Certifying the spin gap of the dication of 1,6-diphenylhexatriene in the Hubbard model

The neutral parent is C₁₈H₁₆, with the SMILES C(=CC=Cc1ccccc1)C=Cc1ccccc1. Its 18 carbons, numbered in that order, have one π orbital each, and the 19 bonds are 1–2–…–10, 11–12–…–18, 1–11, 5–10 and 13–18. The Hamiltonian is H = −t Σ hᵢⱼ + U Σ nᵢ↑nᵢ↓, where hᵢⱼ = Σσ (c†ᵢσ cⱼσ + h.c.) hops along a bond. Here t = 1 and U = 1, so energies are in units of t.

For 16 π electrons in this finite lattice model, E(M) is the lowest energy with Sᶻ = M, that is, with total spin at least M. Is the ground state a singlet, and by what margin?

Bounds are rounded outwards (lower ones down, upper ones up). Gaps and percentages come from the rounded numbers.

The Hückel levels are ±2.170, ±2.144, ±1.784, ±1.481, ±1.218, ±1 (twice), ±0.858 and ±0.311, so 16 free electrons close a shell below a gap of 0.547.

Free electrons have −23.31 at M = 0 and −22.76 at M = 1. With the interaction, matrix-product states of bond dimension 200 give E(0) ≤ −19.997 and E(1) ≤ −19.539.

The trial states suggest Δ = E(1) − E(0) ≈ 0.458, but a positive lower bound on Δ needs a lower bound on E(1) above −19.997. We minimize ⟨H⟩ over moments for which ⟨A†B⟩ is a positive semidefinite matrix, and verify the dual solution in interval arithmetic. The sector enters as ⟨A†Z⟩ = 0 for Z = Σnᵢ − 16 and, for M = 1, the total Sᶻ − 1. Moments are averaged over the eight permutations of the atoms that preserve H. Rung 0 draws A and B from 1, cᵢσ, nᵢ, nᵢ↑nᵢ↓, cᵢ↑cᵢ↓ and the spins Sᵢ, and each later rung adds a family, all together with adjoints, spin-rotated images and i ↔ j.

rung | added | moments | seconds | E(0) ≥ | E(1) ≥ | Δ ≥ | Δ ≤
0 | – | 369 and 670 | 0.9 | −23.312 | −22.765 | −2.768 | 3.773
1 | nᵢ↓cᵢ↑ on the 18 atoms | 516 and 964 | 1.5 | −20.320 | −19.925 | 0.072 | 0.781
2 | Sᶻᵢcⱼ↑ + S⁻ᵢcⱼ↓ on the 19 bonds | 1029 and 2010 | 8.6 | −20.138 | −19.725 | 0.272 | 0.599
3 | Sᶻᵢcₖ↑ + S⁻ᵢcₖ↓ on the 22 pairs i, k two bonds apart | 1945 and 3956 | 43 | −20.084 | −19.677 | 0.320 | 0.545

Rung 1 is the first to prove Δ > 0, and the last bracket is 49% as wide as the expected gap. So the ground state is a singlet, and these bounds put every other spin at least 0.320 higher. The differences of each rung's two lower bounds, 0.395, 0.413 and 0.407 from rung 1 on, are only estimates. At rung 2, a rotation-invariant mixture with only ⟨S²⟩ ≥ 2 has 1029 moments and gives E(1) ≥ −20.138, a loss of 0.413.

Some uncertified moments at rung 3, beside the symmetry-averaged trial states', are:

moment | M = 0, optimum | M = 0, trial | M = 1, optimum | M = 1, trial
⟨Sᶻ₁⟩ | 0.000 | 0.000 | 0.073 | 0.079
⟨Sᶻ₃⟩ | 0.000 | 0.000 | 0.093 | 0.112
⟨Sᶻ₄⟩ | 0.000 | 0.000 | 0.087 | 0.088
⟨Sᶻ₅⟩ | 0.000 | 0.000 | 0.041 | 0.048
⟨Sᶻ₆⟩ | 0.000 | 0.000 | 0.053 | 0.046
⟨Sᶻ₇⟩ | 0.000 | 0.000 | 0.014 | −0.001
⟨Sᶻ₈⟩ | 0.000 | 0.000 | 0.074 | 0.083
⟨h₁₂⟩ | 1.073 | 1.046 | 1.285 | 1.332
⟨h₁,₁₁⟩ | 1.320 | 1.345 | 1.086 | 1.038
⟨h₃₄⟩ | 1.165 | 1.152 | 1.234 | 1.233
⟨h₄₅⟩ | 1.093 | 1.095 | 1.047 | 1.054
⟨h₅₆⟩ | 1.058 | 1.062 | 1.029 | 1.017
⟨h₆₇⟩ | 1.378 | 1.387 | 1.363 | 1.413
⟨h₇₈⟩ | 1.244 | 1.250 | 1.202 | 1.197

For other values of U the first rungs give these lower bounds on Δ.

U | E(0) ≤ | E(1) ≤ | difference | rung 1 | rung 2
2 | −17.245 | −16.860 | 0.385 | −0.670 | −0.133
4 | −13.292 | −13.026 | 0.266 | −1.917 | −0.883
8 | −9.460 | −9.320 | 0.140 | −2.981 | −1.496
16 | −6.971 | −6.902 | 0.069 | −3.403 | −1.631